Anisotropic chiral Rabi model: which of two sectors lies lower

A doublet (σz = ±1, σ₊ = σ₋† = |↑⟩⟨↓|) couples to untruncated oscillators a and b. In units of a's quantum,
H = a†a + b†b + 1.5σz + (aσ₊ + a†σ₋) + 0.8(b†σ₊ + bσ₋).
E₁ is the lowest energy among the states that H connects to |0,0,↓⟩ (no quanta in a, none in b), and E₂ the same for |0,0,↑⟩. Enclose E₂ − E₁.

Bounds are rounded outwards (lower ones down, upper ones up), and pivots are rounded down. Gaps come from the printed numbers.

First sector. aσ₊ annihilates |0,0,↓⟩, and b†σ₊ and a†σ₋ alternately generate |0,0,↓⟩, |0,1,↑⟩, |1,1,↓⟩, |1,2,↑⟩, |2,2,↓⟩, …. In this chain d(n) = ⟨n|H|n⟩ and β(n) = ⟨n−1|H|n⟩², counting sites from 0.
|j,j,↓⟩: d(2j) = j + j − 1.5 = 2j − 1.5, β(2j) = j.
|j,j+1,↑⟩: d(2j+1) = j + (j+1) + 1.5 = 2j + 2.5, β(2j+1) = 0.64(j+1).
Thus d = −1.5, 2.5, 0.5, 4.5, 2.5, 6.5, 4.5, 8.5, … and β = 0, 0.64, 1, 1.28, 2, 1.92, 3, 2.56, ….

Second sector. bσ₋ annihilates |0,0,↑⟩, and a†σ₋ and b†σ₊ alternately generate |0,0,↑⟩, |1,0,↓⟩, |1,1,↑⟩, |2,1,↓⟩, |2,2,↑⟩, ….
|j,j,↑⟩: d(2j) = j + j + 1.5 = 2j + 1.5, β(2j) = 0.64j.
|j+1,j,↓⟩: d(2j+1) = (j+1) + j − 1.5 = 2j − 0.5, β(2j+1) = j+1.
Thus d = 1.5, −0.5, 3.5, 1.5, 5.5, 3.5, 7.5, 5.5, … and β = 0, 1, 0.64, 2, 1.28, 3, 1.92, 4, ….

In the first sector, ψ = (50, −11, 6, −1) has Σψ² = 2658 and Σdψ² = −3750 + 302.5 + 18 + 4.5 = −3425, and the links subtract 2(550√0.64 + 66√1 + 6√1.28) ≥ 1025.5, so ⟨H⟩ ≤ (−3425 − 1025.5)/2658 ≤ −1.674. For any weight q > 0, a link can lower the energy by at most qψ(n)² + (β/q)ψ(n−1)², by a completed square. So H ≥ diag R, with R(n) = d(n) − q(n) − β(n+1)/q(n+1) and q(0) = 0. In the second sector, q(2j) = 1.6j and q(2j+1) = j+1 give
R(2j) = 2j + 1.5 − 1.6j − 1 = 0.4j + 0.5,
R(2j+1) = 2j − 0.5 − (j+1) − 0.4 = j − 1.9.
Beyond site 3, R(n) ≥ R(5) = 0.1 ≥ x = −1.066, so there the pivots of H − x, eliminated inwards by p(n) = d(n) − x − β(n+1)/p(n+1), are at least q(n). From q(4) = 3.2, rounding down:
p(3): 2.566 − 1.28/3.2 → 2.166
p(2): 4.566 − 2/2.166 → 3.642
p(1): 0.566 − 0.64/3.642 → 0.39
p(0): 2.566 − 1/0.39 → 0.001
All are positive, so E₂ ≥ −1.066 > −1.674 ≥ E₁.

Conversely, for E₂, ψ = (4, −10, 2, −1) has Σψ² = 121 and Σdψ² = 24 − 50 + 14 + 1.5 = −10.5, and the links subtract 2(40√1 + 20√0.64 + 2√2) ≥ 117.65, so ⟨H⟩ ≤ (−10.5 − 117.65)/121 ≤ −1.059. For E₁, q(2j) = 1.6j and q(2j+1) = 1.6(j+1) give
R(2j) = 2j − 1.5 − 1.6j − 0.4 = 0.4j − 1.9,
R(2j+1) = 2j + 2.5 − 1.6(j+1) − 0.625 = 0.4j + 0.275.
Beyond site 3, R(n) ≥ R(4) = −1.1 ≥ x = −1.676, and from q(4) = 3.2:
p(3): 6.176 − 2/3.2 → 5.551
p(2): 2.176 − 1.28/5.551 → 1.945
p(1): 4.176 − 1/1.945 → 3.661
p(0): 0.176 − 0.64/3.661 → 0.001
Hence 0.608 ≤ E₂ − E₁ ≤ −1.059 + 1.676 = 0.617.

With more digits, and the two gaps' sum relative to the splitting of about 0.612:
last site kept | E₁ | E₂ | both gaps/splitting | decided | time
1 | [−1.681, −1.654] | [−1.27, −0.91] | 0.63 | yes | 5 ms
2 | [−1.6771, −1.6724] | [−1.069, −1.035] | 0.063 | yes | 6 ms
3 | [−1.67484, −1.67456] | [−1.0656, −1.0599] | 0.0098 | yes | 7 ms
4 | [−1.674794, −1.674769] | [−1.06290, −1.06241] | 8.4e-4 | yes | 6 ms
5 | [−1.6747845, −1.6747832] | [−1.062743, −1.062710] | 5.6e-5 | yes | 5 ms
So 0.612040 ≤ E₂ − E₁ ≤ 0.612075 from the last row, against 1 without the coupling. The last row's upper states have ⟨a†a⟩ ≈ 0.0124, ⟨b†b⟩ ≈ 0.0579 and ⟨σz⟩ ≈ −0.909, against ⟨a†a⟩ ≈ 0.889, ⟨b†b⟩ ≈ 0.0533 and ⟨σz⟩ ≈ −0.672 (uncertified).

With the couplings scaled by λ:
λ | E₂ − E₁
0.25 | [0.969, 0.970]
0.5 | [0.884, 0.885]
0.75 | [0.759, 0.760]
1 | [0.612, 0.613]
1.25 | [0.456, 0.457]
1.5 | [0.304, 0.305]
2 | [0.0633, 0.0634]